Two electrons on a ring with two barriers

Two electrons (ħ = m = 1) move in the continuum on a ring of circumference 10, with −5 ≤ x ≤ 5, in the potential v(x) = 2χ[−1.5, −0.5] + 2χ[0.75, 1.25], where χ is 1 on its interval and 0 elsewhere. They have the softened Coulomb repulsion w(r) = 2/√(r² + 0.0625) along the chord r = (10/π)|sin(πΔx/10)|. E is the lowest singlet without flux. What does a flux Φ of half a quantum do?

Bounds, including those on w and one-electron levels, are rounded outwards (lower ones down, upper ones up). Gaps come from the printed numbers.

The lowest one-electron levels are:
Φ | orbital | free wavenumber | energy to first order in v | certified at least
0 | 1 | 0 | 0 + 0.300 | 0.069
0 | 2, 3 | ±(1/5)π | 0.197 + 0.300 ± 0.122 | 0.283, 0.568
0 | 4, 5 | ±(2/5)π | 0.790 + 0.300 ± 0.201 | 0.942, 1.143
½ | 1, 2 | ±(1/10)π | 0.049 + 0.300 ± 0.246 | 0.071, 0.272
Dropping w gives E ≥ 2 × 0.069 = 0.138, and w ≥ w(10/π) ≥ 0.626 raises that to 0.764.

A preliminary trial state gives E ≤ 1.13. Bazley's inequality w ≥ P[P(w + c)⁻¹P]⁻¹P − c holds for any projection P and shift c > 0. If P keeps the orbital products with energy under the cutoff 1.13 + c, all others stay at or above 1.13, and a finite matrix gives the bound. For the orbitals (1,1) alone, ⟨w⟩ ≈ 2.159 would become 1/0.4653 − 0.7 ≈ 1.449 at c = 0.7. The cutoff 1.83 keeps twelve singlets and gives 1.128. The best trial state's main configurations in the first eight orbitals have these uncertified weights.
orbitals | energy | in that matrix's lowest state | in the best trial state
(1,1) | 2 × 0.069 = 0.138 | 0.4597 | 0.4584
(2,2) | 2 × 0.283 = 0.566 | 0.3348 | 0.3357
(1,3) | 0.069 + 0.568 = 0.637 | 0.1999 | 0.2002
(1,4) | 0.069 + 0.942 = 1.011 | 0.0024 | 0.0024
(3,3) | 2 × 0.568 = 1.136 | 0.0023 | 0.0023
(1,2) | 0.069 + 0.283 = 0.352 | 0.0004 | 0.0004
all others | – | 0.0005 | 0.0006

Rayleigh–Ritz gives upper bounds, and gaps are relative to w's effect, 0.991.
c | cutoff | states | lower | upper | gap | time
0.7 | 1.83 | 12 | 1.12898 | 1.12952 | 0.054% | 30 ms
3 | 4.13 | 32 | 1.12910 | 1.12927 | 0.017% | 40 ms
10 | 11.13 | 93 | 1.129151 | 1.129216 | 0.0066% | 50 ms
30 | 31.13 | 253 | 1.129161 | 1.129203 | 0.0042% | 0.11 s
At the fixed cutoff 11.13, c = 0.5 gives 1.129093, c = 5 gives 1.129137, c = 10 gives 1.129151 and c = 11 gives only the omitted states' 11.13 − 11 = 0.13. Altogether 1.129161 ≤ E ≤ 1.129203.

The same method encloses the other states.
state | bound without w | main orbitals and weight | lower | upper | minus E
lowest triplet at Φ = 0 | 0.352 | (1,2), 91% | 1.143058 | 1.143094 | [0.013855, 0.013933]
lowest singlet at Φ = ½ | 0.142 | (1,1), 44% | 1.140853 | 1.140889 | [0.011650, 0.011728]
lowest triplet at Φ = ½ | 0.343 | (1,2), 91% | 1.131345 | 1.131387 | [0.002142, 0.002226]
The flux raises the ground state by between 0.002142 and 0.002226. The ground state is a singlet at Φ = 0 and a triplet at Φ = ½.

Other repulsions give:
w | ground state at Φ = 0 | at Φ = ½ | shift
0.2/√(r² + 0.0625) | singlet [0.32251, 0.32255] | singlet [0.32909, 0.32913] | [0.00654, 0.00662]
0.5/√(r² + 0.0625) | singlet [0.51143, 0.51149] | singlet [0.52073, 0.52078] | [0.00924, 0.00935]
1/√(r² + 0.0625) | singlet [0.74146, 0.74151] | singlet [0.75232, 0.75237] | [0.01081, 0.01091]
3/√(r² + 0.0625) | singlet [1.49141, 1.49147] | triplet [1.49193, 1.49199] | [0.00046, 0.00058]